Charge transfer with five strictly correlated electrons on 9 sites of a square lattice

A finite lattice model has five electrons, at most one per site. The sites are A (1,0), B (0,1), C (0,2), D (5,0), E (3,1), F (4,1), G (3,2), H (4,2), J (5,2):

    A       D
  B     E F
  C     G H J

The screened pair energy 120 exp(−r/3)/r is rounded to w = 86, 53, 31, 25, 17, 15, 13, 10, 8, 7, 6, 5, 4, 4 at squared distances r² = 1, 2, 4, 5, 8, 9, 10, 13, 16, 17, 20, 25, 26, 29. For 0 ≤ x ≤ 0.8 the mean occupations are ρ = A 0.7, B 1 − x, C 0.8, D 0.9 − x, E 0.5, F 0.5, G 0.3, H 0.2 + x, J 0.1 + x. A plan is a mixture of configurations (lists of occupied sites) with these means, and V(x) is the least mean repulsion of any plan.

The pair energies are
   B  C D  E  F  G  H  J
A 53 25 8 25 13 17 10  6
B    86 4 15  8 13  7  4
C       4 13  7 15  8  5
D         25 53 17 25 31
E            86 86 53 25
F               53 86 53
G                  86 31
H                     86

Lower bounds. For a potential u on the sites, let c be the least of repulsion minus summed u over the 126 configurations. Averaging over a plan gives V(x) ≥ c + Σ u_i ρ_i(x), a line of slope u_H + u_J − u_B − u_D. Each u below is optimal at the stated x, and a configuration that attains c is in brackets.
1. At x = 0, u = (46, 91, 62, 11, 56, 59, 40, 28, 0) has c = 258 − 266 = −8 (ABCDE) and Σuρ = 257.8 − 74x, so V ≥ 249.8 − 74x.
2. At x = 0.8, u = (0, 46, 46, 19, 99, 142, 128, 202, 107) has c = 256 − 454 = −198 (ACEHJ) and Σuρ = 309.9 + 244x, so V ≥ 111.9 + 244x.
3. Lines 1 and 2 cross at x ≈ 0.43, where u = (20, 64, 38, 0, 48, 91, 29, 103, 60) has c = 303 − 316 = −13 (ABCFH) and Σuρ = 213.2 + 99x, so V ≥ 200.2 + 99x.
4. Lines 1 and 3 cross at x ≈ 0.29, where u = (34, 78, 51, 0, 52, 67, 42, 41, 12) has c = 290 − 272 = 18 (ABCFG) and Σuρ = 224.1 − 25x, so V ≥ 242.1 − 25x.
5. Lines 2 and 3 cross at x ≈ 0.61, where u = (7, 53, 27, 0, 63, 106, 83, 157, 62) has c = 240 − 300 = −60 (ABDGH) and Σuρ = 226.5 + 166x, so V ≥ 166.5 + 166x.
6. Lines 1 and 4 cross at x ≈ 0.16, where u = (37, 81, 52, 1, 47, 60, 30, 29, 0) has c = 261 − 231 = 30 (ABCDF) and Σuρ = 217.7 − 53x, so V ≥ 247.7 − 53x.
7. Lines 3 and 4 cross at x ≈ 0.34, where u = (14, 58, 32, 0, 24, 67, 23, 50, 13) has c = 230 − 154 = 76 (ABCDH) and Σuρ = 157.1 + 5x, so V ≥ 233.1 + 5x.
8. Lines 3 and 5 cross at x ≈ 0.50, where u = (7, 51, 25, 0, 63, 106, 81, 155, 60) has c = 240 − 294 = −54 (ABDGH) and Σuρ = 221.7 + 164x, so V ≥ 167.7 + 164x.

Upper bounds. At both ends, and wherever the highest line changes, a plan attains it:
x = 0: 0.2 ABCDE + 0.2 ABCDF + 0.2 ABDFG + 0.2 BCDEH + 0.1 ABCFG + 0.1 BCDEJ costs 0.2·258 + 0.2·261 + 0.2·239 + 0.2·240 + 0.1·290 + 0.1·212 = 249.8.
Lines 1 and 6, x = 2.1/21 = 0.1: 0.3 BCDEH + 0.2 ABCDF + 0.2 ABCFG + 0.1 ABDEJ + 0.1 ABDFG + 0.1 ACDEJ costs 0.3·240 + 0.2·261 + 0.2·290 + 0.1·196 + 0.1·239 + 0.1·167 = 242.4.
Lines 6 and 4, x = 5.6/28 = 0.2: 0.3 BCDEH + 0.2 ABCFJ + 0.2 ABDFG + 0.1 ABCFG + 0.1 ACDEH + 0.1 ACDEJ costs 0.3·240 + 0.2·260 + 0.2·239 + 0.1·290 + 0.1·196 + 0.1·167 = 237.1.
Lines 4 and 7, x = 9/30 = 0.3: 0.3 BCDEH + 0.2 ABCFJ + 0.2 ABFGJ + 0.2 ACDEH + 0.1 ACDFG costs 0.3·240 + 0.2·260 + 0.2·251 + 0.2·196 + 0.1·212 = 234.6.
Lines 7 and 3, x = 32.9/94 = 0.35: 0.3 BCDEH + 0.2 ABFGJ + 0.2 ACDEH + 0.15 ABCFJ + 0.1 ACFGJ + 0.05 ACDFH costs 0.3·240 + 0.2·251 + 0.2·196 + 0.15·260 + 0.1·225 + 0.05·239 = 234.85.
Lines 3 and 8, x = 32.5/65 = 0.5: 0.3 BCDEH + 0.2 ABFGJ + 0.2 ACFHJ + 0.1 ACDEH + 0.1 ACEHJ + 0.1 ACFGJ costs 0.3·240 + 0.2·251 + 0.2·299 + 0.1·196 + 0.1·256 + 0.1·225 = 249.7.
Lines 8 and 5, x = 1.2/2 = 0.6: 0.2 ACEHJ + 0.2 ACFHJ + 0.2 BCDEH + 0.1 ABFGJ + 0.1 ACFGH + 0.1 ACFGJ + 0.1 BDEHJ costs 0.2·256 + 0.2·299 + 0.2·240 + 0.1·251 + 0.1·320 + 0.1·225 + 0.1·275 = 266.1.
Lines 5 and 2, x = 54.6/78 = 0.7: 0.2 ACEHJ + 0.2 ACFGH + 0.2 ACFHJ + 0.2 BDEHJ + 0.1 ACFGJ + 0.1 BCEHJ costs 0.2·256 + 0.2·320 + 0.2·299 + 0.2·275 + 0.1·225 + 0.1·302 = 282.7.
x = 0.8: 0.4 ACEHJ + 0.2 ACFHJ + 0.2 BFGHJ + 0.1 ACFGH + 0.1 CDEHJ costs 0.4·256 + 0.2·299 + 0.2·427 + 0.1·320 + 0.1·275 = 307.1.
Mixing neighbouring plans attains it in between, so V is exact throughout. Its greatest sag below its end-to-end chord is 40.02, and relative to that the largest gap was 64% with 2 lines, 18% with 3 or 4, 3.0% with 5, 2.8% with 6 and 0.48% with 7.

At a kink two potentials are optimal, so their difference stops a combination of counts n from fluctuating:
x | slope | in every optimal plan
0.1 | −74 → −53 | 11n(FH) + 10n(J) + n(AE) = 12, and also n(FHJ) = 1
0.2 | −53 → −25 | 15n(AB) + 13n(CD) + 7n(E) + 5n(F) = 48, and also n(ABE) = 2
0.3 | −25 → 5 | 29n(H) + 21n(J) + 20n(DF) + n(CG) − 8n(E) = 42, and also n(CEGJ) = 2
0.35 | 5 → 99 | 47n(H) + 41n(J) + 18n(EF) − 6n(D) = 59, and also n(HJ) = 1
0.5 | 99 → 164 | 65n(GH) + 28n(EF) + 13n(DJ) = 106, and also n(GH) = 1
0.6 | 164 → 166 | n(ADEF) = 2
0.7 | 166 → 244 | 52n(AB) + 26n(CD) + 9n(EF) = 87, and also n(AB) = 1
For any bias b between 5 and 99, V(x) − bx is least at x = 0.35.